Stark shift of hydrazoic acid at 60 kV/cm

Treat hydrazoic acid (SMILES [N-]=[N+]=N) as a rigid rotor with principal axes a, b and c, ignoring nuclear spin. Its calculated dipole (B3LYP/def2-TZVPPD) is 0.97 D along the a axis and 1.49 D along the b axis. With no angular momentum about the field, a state is a function of the field's direction n = (x, y, z) in the frame (a, b, c). In GHz, with its rounded rotational constants, a coupling of 0.5034 per D·kV/cm and L = −i n×∇ on the unit sphere,

H = 623 L_x² + 12.19 L_y² + 11.96 L_z² − 29.3x − 45y.

Bound its lowest eigenvalue E, and how well 60 kV/cm orients the dipole. All claims are about this model, not about experiment.

Bounds, including derived ones and any figure marked "at least", are rounded outwards (lower ones down, upper ones up), and the field term's minimum is rounded down. Gaps and percentages come from the printed bounds.

The field term alone gives E ≥ −53.6982. To use the kinetic energy, take Barta's bound E ≥ min Hψ/ψ with ψ = exp(k·n). The linear part of this local energy is (24.15k_x − 29.3)x + (634.96k_y − 45)y, when k_z = 0, and the rest is −623(n×k)_x² − 12.19(n×k)_y² − 11.96(n×k)_z². Cancelling the linear part, with k ≈ (1.21, 0.0709, 0), proves E ≥ −21.1. The better choice k = (0.76, 0.069, 0) has

Hψ/ψ ≈ −10.946x − 1.188y − 0.057x² + 1.254xy − 6.908y² − 10.007z².

Add 10.01(x² + y² + z² − 1), which is zero, and complete the squares:

9.953(x + 0.06301y − 0.5499)² + 3.062(y − 0.08131)² + 0.002953z² − 13.04.

Done in exact fractions, this gives E ≥ −13.04.

From above, k = (0.95, 0.07, 0) has |⟨n⟩| = coth 2|k| − 1/(2|k|) = 0.5203929, with |k| = 0.9525755, and energy (0.5203929/0.9525755)(12.075·0.95² + 317.48·0.07² − 29.3·0.95 − 45·0.07). Hence E ≤ −10.123.

For a convergent ladder, keep the spherical harmonics up to J, and within the rest replace the field term by its minimum, about −53.6982. That lowers H and leaves only shell J + 1 coupled; higher shells lie above 11.96(J + 2)(J + 3) − 53.6982. At J = 0 the coupled levels solve E = −29.3²/[3(−29.55 − E)] − 45²/[3(581.26 − E)], the rest of shell 1 lies at 581.49, and the bound is the least of all these.

J | lower | Ritz (upper) | gap/|E| | time
0 | −38 | 0 | 372% | 6 ms
1 | −11.4 | −9.5 | 19% | 5 ms
2 | −10.221 | −10.204 | 0.17% | 6 ms
3 | −10.216024 | −10.215968 | 0.00055% | 7 ms
4 | −10.216017 | −10.216016 | 9.8×10⁻⁶% | 9 ms

So the exponentials miss E by 28% from below and 0.91% from above, and the ladder passes them at J = 1 and J = 2. Second-order perturbation theory, −(29.3²/24.15 + 45²/634.96)/3 = −12.91, is too low by at least 2.6. Harmonic libration about the field, with quanta 35.84 and 217.7, gives half their sum less 53.6982, or 73.07, too high by at least 83. Taken alone, the dipole along a gives [−9.3395, −9.3394] and the dipole along b gives [−1.0647, −1.0646]; their sum is too low by at least 0.18.

E is concave in the field, and its slope against the relative field is −√(29.3² + 45²)⟨cos⟩, for the angle between dipole and field. At 59.4 and 60.6 kV/cm it is at least −10.04558 and −10.38729, against at most −10.21601 midway. So (−10.04558 + 10.21601)/0.01 ≤ √(29.3² + 45²)⟨cos⟩ ≤ (−10.21601 + 10.38729)/0.01, and for hydrazoic acid ⟨cos⟩ lies in [0.3173, 0.3190]. The last Ritz state has ⟨n⟩ = (0.523, 0.039, 0), uncertified, for a dipole along (0.546, 0.838, 0). The next eigenvalue of this H, 24.15 above E without a field, lies in [27.81822, 27.81824] by the last row's matrices, which is 38.0342 to 38.0343 above it.

Gaps and ratios use the printed bounds unless stated. Intermediate decimals and uncertified values are each rounded from full precision, but the libration estimate uses the printed ones. The comparisons with E use the table's best bounds, which are tighter than the worked exponentials'.